Weighted cluster bounds for the Hubbard model on the rectangular lattice at n = 7/8

Spin-½ electrons move on an infinite two-dimensional lattice. The bond vectors, in the lattice basis, are of two types:
  α (chains): (1,0), with t = 1
  β (between chains): (0,1), with t = 0.5
Each site has four bonds.

  H = −Σ_bonds t T_ij + Σ_sites U d_i,

with T_ij = Σ_σ (c†_iσ c_jσ + h.c.), n_i = n_i↑ + n_i↓ and d_i = n_i↑ n_i↓. Here U = 1. There are n = 7/8 electrons per site, and e is the ground-state energy per site. How well do clusters of 2 to 8 sites, and stars, bound e from below?

Bounds are rounded outwards (lower ones down, upper ones up), and levels are rounded down unless marked “about”. Unless stated otherwise, gaps and percentages come from the printed numbers.

Single bonds. Sharing each site's terms equally among its bonds writes H − μ Σ n_i, with μ = −1.5, as a sum of two-site operators h.
  α, 1 per cell: h = −T_12 + 0.25(d_1 + d_2) + 0.375(n_1 + n_2). Its covalent and even ionic singlets form [[0.75, −2], [−2, 1]]. With N = 0 to 4 electrons the lowest levels are 0, −0.625, 0.875 − 0.125√257 ≥ −1.1290, 0.375 and 2.
  β, 1 per cell: h = −0.5 T_12 + 0.25(d_1 + d_2) + 0.375(n_1 + n_2). Its covalent and even ionic singlets form [[0.75, −1], [−1, 1]]. The levels are 0, −0.125, 0.875 − 0.125√65 ≥ −0.1328, 0.875 and 2.
A cell has ⟨Σ n_i⟩ = 0.875, so e ≥ −1.129 − 0.1328 − 1.5 × 0.875 = −2.5743.

Stars. Give each site its own terms, with μ = 0.2, and half of each of its bonds. Its neighbours then enter through a single orbital 2, with hopping ½√(Σt²).
  Σt² = 2 × 1² + 2 × 0.5², so h = −√0.625 T_12 + d_1 − 0.2 n_1, with lowest levels 0, −0.1 − 0.05√254 ≥ −0.8969, −1.5713, 0.2 − 0.05√314 ≥ −0.6861 and 0.6 for N = 0 to 4.
So e ≥ −1.5713 + 0.2 × 0.875 = −1.3963.

Upper bounds come from trial states. Uncorrelated sites, filled at random so as to minimize just the on-site terms, have energy 0. A Hartree–Fock state with no appreciable local spins and about equal densities on all sites gives e ≤ −1.1398. Separate strips holding 7/8 of the bonds, in matrix-product states of bond dimension 50, give e ≤ −0.9133. A gap is the distance from a lower bound to −1.1398, relative to the energy 1.1398 gained over the uncorrelated sites.

Anderson's clusters. Averaging a ground state over the lattice's symmetries keeps its energy and gives equivalent terms equal means. So if a cluster operator h has the same total coefficient, for each type of term, as one cell of H − μ Σ n_i, then e − 0.875μ = ⟨h⟩, which is at least the lowest level λ of h over all sectors of particle number and Sᶻ. Each bound has its own best μ, and a cluster's means refer to a mixture of the lowest states of h with the right density. The table gives the lower bound on e when each total is shared equally, and when the shares are optimized. Sites are named by position, so 10 is the site at (1,0).
row | sites | shape | bonds | largest sector | equal weights | optimized | gap | seconds
(a) | 00 01 10 | path | 1α 1β | 9 | −2.0710 | −2.0091 | 76% | <0.1
(b) | 00 01 10 11 | 4-ring | 2α 2β | 36 | −1.6995 | −1.6995 | 49% | <0.1
(c) | 01 10 11 21 | star | 2α 1β | 36 | −1.5939 | −1.5443 | 35% | <0.1
(d) | 00 01 10 11 20 | 4-ring, one dangling site | 3α 2β | 100 | −1.5553 | −1.4594 | 28% | 0.3
(e) | 01 10 11 12 21 | star | 2α 2β | 100 | −1.4787 | −1.3962 | 22% | 0.2
(f) | 00 01 10 11 20 21 | two 4-rings | 4α 3β | 400 | −1.4479 | −1.4047 | 23% | 0.3
(g) | 01 02 10 11 12 21 | 4-ring, two dangling sites | 3α 3β | 400 | −1.5680 | −1.3962 | 22% | 2
(h) | 00 01 10 11 20 21 30 | two 4-rings, one dangling site | 5α 3β | 1225 | −1.4614 | −1.3676 | 20% | 2
(i) | 00 01 02 10 11 12 21 | two 4-rings, one dangling site | 4α 4β | 1225 | −1.6050 | −1.3952 | 22% | 2
(j) | 00 01 10 11 20 21 30 31 | three 4-rings | 6α 4β | 4900 | −1.3815 | −1.3264 | 16% | 4
(k) | 01 10 11 12 20 21 22 31 | two 4-rings, two dangling sites | 5α 4β | 4900 | −1.5101 | −1.3737 | 21% | 4
With equal weights (g), (h), (i) and (k) each lose to some smaller cluster. Optimized, (h) with 7 sites beats every equal-weight row. At equal size, optimized (c) beats (b), (e) beats (d) and (g) beats (f) despite having fewer bonds.

Number the sites as listed, from 1. Row (a) has bonds α 13, β 12. Its optimized weights, at μ = −0.24, round to
  h = −T_13 − 0.5 T_12 + 0.75 d_1 − 0.03 d_2 + 0.28 d_3 + 0.14 n_1 − 0.07 n_2 + 0.17 n_3.
With 0, 1, 2, … electrons the lowest levels are about 0.00, −0.99, −1.799, −1.799, −1.799, −0.30, 1.48. The proved minimum gives e ≥ −1.7993 − 0.24 × 0.875 = −2.0093. A separate certificate, not shown, has less rounded coefficients, and its own minimum over all particle numbers gives −2.0091.

Row (d) has bonds α 13 24 35, β 12 34. Its optimized weights, at μ = −0.05, round to
  h = −0.47 T_13 − 0.14 T_24 − 0.39 T_35 − 0.16 T_12 − 0.34 T_34 + 0.14 d_1 + 0.1 d_2 + 0.64 d_3 + 0.02 d_4 + 0.1 d_5 − 0.09 n_1 + 0.06 n_2 − 0.04 n_3 + 0.02 n_4 + 0.1 n_5.
The levels are about 0.00, −0.75, −1.373, −1.410, −1.416, −1.416, −1.384, −1.15, −0.89, −0.002, 1.10. The proved minimum gives e ≥ −1.4161 − 0.05 × 0.875 ≥ −1.4599. A separate certificate with less rounded coefficients gives −1.4594.

Row (e) has bonds α 13 35, β 23 34. Its optimized weights, at μ = 0.22, round to
  h = −(T_13 + T_35)/2 − 0.5(T_23 + T_34)/2 + d_3 − 0.22 n_3.
The levels are about 0.00, −0.91, −1.589, −1.589, −1.589, −1.589, −1.589, −1.589, −1.589, −0.71, 0.56. The proved minimum gives e ≥ −1.5887 + 0.22 × 0.875 = −1.3962.

Row (j) has bonds α 13 24 35 46 57 68, β 12 34 56 78. In its certificate, at μ = 0.21, h is the sum over rows of the coefficient times the average of the operators.
operators | equal share | mean at equal shares (uncertified) | optimized coefficient, rounded
T_ij on α bonds, total −1:
  T_13, T_24, T_57, T_68 | 2/3 | 1.11 | −0.56
  T_35, T_46 | 1/3 | 1.30 | −0.44
T_ij on β bonds, total −0.5:
  T_12, T_78 | 1/2 | 1.07 | −0.09
  T_34, T_56 | 1/2 | 0.41 | −0.41
d_i, total 1:
  d_1, d_2, d_7, d_8 | 1/2 | 0.14 | 0.14
  d_3, d_4, d_5, d_6 | 1/2 | 0.19 | 0.86
n_i, total −0.21:
  n_1, n_2, n_7, n_8 | 1/2 | 0.83 | −0.07
  n_3, n_4, n_5, n_6 | 1/2 | 0.92 | −0.14
The levels are about 0.00, −0.50, −0.97, −1.14, −1.29, −1.41, −1.511, −1.514, −1.513, −1.498, −1.481, −1.31, −1.12, −0.89, −0.66, −0.06, 0.58. The proved minimum gives e ≥ −1.5136 + 0.21 × 0.875 ≥ −1.3299. A separate certificate with less rounded coefficients gives −1.3264. Equal weights let ⟨T_12⟩ exceed ⟨T_34⟩ by 0.66, and the optimum brings both to about 0.71.

Reweighting (j) gains 0.0551, or 23% of its gap at equal weights. By the unrounded bounds of separate runs, reweighting only T_ij gives 74% of that gain, only d_i gives 8% and only n_i gives 7%. Reweighting all but T_ij gives 9%, all but d_i gives 88% and all but n_i gives 99%.

The gap 0.1866 of (j) splits among the terms of H by the difference of their uncertified means:
term | coefficient per site | mean in the bound | in the best trial state | part of the gap
T_ij on α bonds | −1 | 1.1357 | 1.1630 | −0.027
T_ij on β bonds | −0.5 | 0.7064 | 0.3367 | 0.185
d_i | 1 | 0.1625 | 0.1914 | 0.029

Result: −1.3264 ≤ e ≤ −1.1398, a gap of 16%. The lower bound comes from the separate certificate for row (j).